Effective mass along ∇x from the ground state's density, in a hexagonal lattice with space group P6̄m2

In the infinite continuum, H = −∇² + (∇²√ρ)/√ρ has ground state √ρ, where

ρ = 1 + 0.2 C₁ − 0.15 C₂
C₁ = cos z
C₂ = [sin x − sin y − sin(x − y)] cos z

The coordinates are the phases of the reciprocal basis vectors, in which ∇² = ∂x² + ∂x∂y + ∂y² + 0.5∂z². For small k along ∇x the lowest band is φ|k|². Bound φ = m/m*, which is also a mean-field condensate's superfluid fraction at this density.

Bounds are rounded outwards (lower ones down, upper ones up). Percentages come from the printed numbers.

For periodic u, the state √ρ exp(iκ(x + u)) has energy κ²J, where J = ⟨ρ|∇(x + u)|²⟩ is a mean over the cell. The best u is exact to order κ², so φ = min J. Subdividing the cell proves 0.41 ≤ ρ ≤ 1.59, so φ ≥ 0.41. By Cauchy–Schwarz, any conserved current also gives a lower bound. A uniform one gives φ ≥ 1/⟨1/ρ⟩ ≥ 0.95. At fixed x, ρ averages to 1, so no u(x) improves on φ ≤ 1.

Any u has a residual r = ∇·ρ∇(x + u), and correcting it would lower J by exactly ⟨r (−∇·ρ∇)⁻¹ r⟩. Replacing ρ there by its extremes puts the minimum between J − R/0.41 and J − R/1.59, where R = ⟨r (−∇²)⁻¹ r⟩. These 16 waves are needed, with −∇²f = tf:

wave | t | mean square
f₁ = cos x cos z | 1.5 | 1/4
f₂ = cos y cos z + cos(x − y) cos z | 1.5 | 1/2
f₃ = cos x | 1 | 1/2
f₄ = sin x | 1 | 1/2
f₅ = cos y + cos(x − y) | 1 | 1
f₆ = sin y + sin(x − y) | 1 | 1
f₇ = sin(2x − y) + sin(x + y) | 3 | 1
f₈ = cos x cos 2z | 3 | 1/4
f₉ = sin x cos 2z | 3 | 1/4
f₁₀ = cos y cos 2z + cos(x − y) cos 2z | 3 | 1/2
f₁₁ = sin y cos 2z + sin(x − y) cos 2z | 3 | 1/2
f₁₂ = sin 2x | 4 | 1/2
f₁₃ = sin 2y + sin(2x − 2y) | 4 | 1
f₁₄ = sin(2x − y) cos 2z + sin(x + y) cos 2z | 5 | 1/2
f₁₅ = sin 2x cos 2z | 6 | 1/4
f₁₆ = sin 2y cos 2z + sin(2x − 2y) cos 2z | 6 | 1/2

∇x·∇C₁ = 0 and ∇x·∇C₂ = f₁ − 0.5 f₂. So u = 0 has r = −0.15 f₁ + 0.075 f₂ and R = 0.15²×(1/4)/1.5 + 0.075²×(1/2)/1.5 ≈ 0.005625, giving 0.9862 ≤ φ ≤ 0.9965. Next vary u in f₁ and f₂.

−∇·(C₁∇f₁) = (1/2) f₃ + f₈
−∇·(C₂∇f₁) = (1/8) f₆ − (3/8) f₇ + (3/8) f₁₁ + (1/2) f₁₂ − (5/8) f₁₄ + (3/4) f₁₅
−∇·(C₁∇f₂) = (1/2) f₅ + f₁₀
−∇·(C₂∇f₂) = −(1/4) f₄ + (1/8) f₆ + (3/8) f₇ − (3/4) f₉ + (3/8) f₁₁ − (1/2) f₁₃ + (5/8) f₁₄ − (3/4) f₁₆

With coefficients c₁ and c₂, J = 1 + 0.075 c₁ − 0.075 c₂ + 0.375 c₁² + 0.75 c₂². Near its minimum, u = −0.1 f₁ + 0.05 f₂ has J ≈ 0.994375 and
r = 0.01 f₃ − 0.001875 f₄ − 0.005 f₅ − 0.0009375 f₆ + 0.0084375 f₇ + 0.02 f₈ − 0.005625 f₉ − 0.01 f₁₀ − 0.0028125 f₁₁ − 0.0075 f₁₂ − 0.00375 f₁₃ + 0.0140625 f₁₄ − 0.01125 f₁₅ − 0.005625 f₁₆.
Then R ≈ 0.000194 (its largest parts being 26% from f₃, 17% from f₈ and 13% from f₅), so 0.99390 ≤ φ ≤ 0.99426. The best u has the symmetry of ∇x·∇ρ, and all such waves up to a cutoff give:

symmetrized waves in u | J ≤ | φ ≥ | φ ≤ | width/(1 − φ) | time
9 with t ≤ 1.5 | 0.99430 | 0.99400 | 0.99423 | 3.9% | 1 ms
24 with t ≤ 4 | 0.994201 | 0.994117 | 0.994180 | 1.1% | 1 ms
55 with t ≤ 7.5 | 0.9941626 | 0.9941599 | 0.9941619 | 0.034% | 6 ms
125 with t ≤ 14 | 0.99416128 | 0.99416116 | 0.99416125 | 0.0015% | 2 ms

So 1.00587304 ≤ m*/m ≤ 1.00587314. Second order in ρ − 1 gives 1 − 0.005625, which is provably too high, by about 3.7% of 1 − φ. Along ∇z, φ lies in [0.97361, 0.97362], so that direction is heavier.

Changing the modulation gives:

ρ | second order | certified φ
1 + 0.1 C₁ − 0.075 C₂ | 0.99859 | [0.99858, 0.99859]
1 − 0.15 C₂ | 0.99438 | [0.99430, 0.99431]
1 + 0.2 C₁ | 1 | 1